The order of the low levels of BeH₂⁴⁺ (line with spacings R and 5R/4, R = 1.25 bohr)

Two electrons move in the continuum around fixed nuclei: H(1), Be and H(2) lie on a line in that order, with spacings R and 5R/4, where R = 1.25. In atomic units Ĥ = h₁ + h₂ + 1/r₁₂, with h = −∇²/2 − 1/r_H(1) − 4/r_Be − 1/r_H(2). Energies omit the nuclear repulsion, 4/1.25 + 4/1.5625 + 1/2.8125 ≈ 6.116. The point group is C∞v, of whose rotations about the z axis only multiples of 45° are used to sort the states. Levels are numbered 1¹Σ⁺, 2¹Σ⁺, … in each sector. How much of their order can be proved?

Bounds are rounded outwards (lower ones down, upper ones up). Gaps come from the printed numbers.

The states of h below −0.91 are counted by the eigenvalues above 1 of its Birman–Schwinger kernel. Expanding that in 1950 Sturmians, with a bound on the rest, shows that eigenvalue number 31 is at most 0.936, so there are only 30: 10×σ + 6×π + 3×δ + φ. Gaussian orbitals |i⟩ approximate those, and 7×σ + 3×π + δ more allow for correlation. Bounds on their residuals prove h ≥ Σ eᵢ|i⟩⟨i| − 0.91(1 − P), where P projects on all 45. These are the main ones used below, with their radius about the centre of charge, their mean inverse distance from each kind of centre (which shows where they sit) and their e:

orbital | √⟨r²⟩ | ⟨1/r_H(1)⟩ | ⟨1/r_Be⟩ | ⟨1/r_H(2)⟩ | e
1σ | 0.437 | 0.80 | 4.00 | 0.64 | −9.444
2σ | 1.28 | 1.25 | 1.04 | 0.66 | −3.745
3σ | 1.47 | 0.67 | 1.05 | 0.95 | −3.402
1π | 1.24 | 0.67 | 1.08 | 0.56 | −3.210
4σ | 1.9 | 0.65 | 0.69 | 0.84 | −2.200
2π | 2.1 | 0.56 | 0.58 | 0.56 | −1.892
5σ | 2.4 | 0.61 | 0.65 | 0.53 | −1.837
1δ | 2.2 | 0.46 | 0.56 | 0.43 | −1.717
6σ | 2.9 | 0.46 | 0.56 | 0.40 | −1.653

Without repulsion a configuration has its bare energy, the sum of its e. A state with an electron outside P is only known to lie above −9.444 − 0.91 = −10.354, a ceiling on every bound from these orbitals. Bazley's projection restores part of the repulsion: by Cauchy–Schwarz, 1/r₁₂ is at least the operator that is (Q r₁₂ Q)⁻¹ on a set Q of configurations and 0 elsewhere, so that replacement lowers every level. Here Q holds all 2025 products, and the true Ĥ in the same space gives upper bounds (39 s). Each gap is relative to the level's distance below the one-electron ion at −9.441.

level | leading configuration (uncertified) | its bare energy | lower | upper | gap
1¹Σ⁺ | (1σ)² 98% | −9.444 − 9.444 = −18.888 | −16.697 | −16.531 | 2.3%
1³Σ⁺ | 1σ 2σ 98% | −9.444 − 3.745 = −13.189 | −12.313 | −12.301 | 0.42%
2¹Σ⁺ | 1σ 2σ 94% | −9.444 − 3.745 = −13.189 | −12.231 | −12.206 | 0.90%
2³Σ⁺ | 1σ 3σ 98% | −9.444 − 3.402 = −12.846 | −12.091 | −12.081 | 0.38%
3¹Σ⁺ | 1σ 3σ 92% | −9.444 − 3.402 = −12.846 | −11.972 | −11.937 | 1.4%
1³Π | 1σ 1π 96% | −9.444 − 3.210 = −12.654 | −11.757 | −11.744 | 0.56%
1¹Π | 1σ 1π 93% | −9.444 − 3.210 = −12.654 | −11.677 | −11.648 | 1.3%
3³Σ⁺ | 1σ 4σ 96% | −9.444 − 2.200 = −11.644 | −11.037 | −11.022 | 0.95%
4¹Σ⁺ | 1σ 4σ 93% | −9.444 − 2.200 = −11.644 | −11.021 | −11.002 | 1.2%
2³Π | 1σ 2π 95% | −9.444 − 1.892 = −11.336 | −10.800 | −10.786 | 1.0%
2¹Π | 1σ 2π 95% | −9.444 − 1.892 = −11.336 | −10.799 | −10.784 | 1.1%
4³Σ⁺ | 1σ 5σ 89% | −9.444 − 1.837 = −11.281 | −10.749 | −10.739 | 0.77%
5¹Σ⁺ | 1σ 5σ 83% | −9.444 − 1.837 = −11.281 | −10.715 | −10.697 | 1.4%
5³Σ⁺ | 1σ 6σ 93% | −9.444 − 1.653 = −11.097 | −10.669 | −10.660 | 0.74%
1³Δ | 1σ 1δ 94% | −9.444 − 1.717 = −11.161 | −10.658 | −10.644 | 1.2%
1¹Δ | 1σ 1δ 94% | −9.444 − 1.717 = −11.161 | −10.657 | −10.643 | 1.2%

The same calculation puts every other level at −10.629 or above, so exactly 5·1 + 3·2 + 5·3 + 3·6 = 44 states lie lower, counting each level's spin and spatial degeneracy. The proved order is 1¹Σ⁺ < 1³Σ⁺ < 2¹Σ⁺ < 2³Σ⁺ < 3¹Σ⁺ < 1³Π < 1¹Π < 3³Σ⁺ < 4¹Σ⁺ < {2³Π, 2¹Π} < 4³Σ⁺ < 5¹Σ⁺ < 5³Σ⁺ < {1³Δ, 1¹Δ}, with overlapping enclosures in braces. Repulsion puts 5³Σ⁺ below 1¹Δ, although 1σ 6σ starts 0.064 above 1σ 1δ.

Separate Temple–Lehmann bounds with correlated Gaussians narrow 1¹Σ⁺ to [−16.5402952, −16.5402714], 1³Σ⁺ to [−12.30383, −12.30254], 2¹Σ⁺ to [−12.20873, −12.20838], 3¹Σ⁺ to [−11.94035, −11.93991] and 1³Π to [−11.746157, −11.745767].

Where one configuration makes up at least half of both a triplet and a singlet of the same symmetry, the best of these enclosures test Hund's rule. The means are those of the pure configuration in each spin:

configuration | levels | ⟨r₁₂⟩ | ⟨1/r₁₂⟩ | singlet − triplet | lower level
1σ 2σ | 1³Σ⁺, 2¹Σ⁺ | 1.27, 1.20 | 0.929, 1.08 | [0.09381, 0.09545] | triplet
1σ 3σ | 2³Σ⁺, 3¹Σ⁺ | 1.46, 1.43 | 0.795, 0.981 | [0.14065, 0.15109] | triplet
1σ 1π | 1³Π, 1¹Π | 1.24, 1.16 | 0.966, 1.13 | [0.068767, 0.098157] | triplet
1σ 4σ | 3³Σ⁺, 4¹Σ⁺ | 1.80, 1.79 | 0.647, 0.680 | [0.001, 0.035] | triplet
1σ 2π | 2³Π, 2¹Π | 1.99, 1.99 | 0.581, 0.587 | [−0.013, 0.016] | undecided
1σ 5σ | 4³Σ⁺, 5¹Σ⁺ | 2.27, 2.24 | 0.591, 0.667 | [0.024, 0.052] | triplet
1σ 1δ | 1³Δ, 1¹Δ | 2.10, 2.10 | 0.552, 0.557 | [−0.013, 0.015] | undecided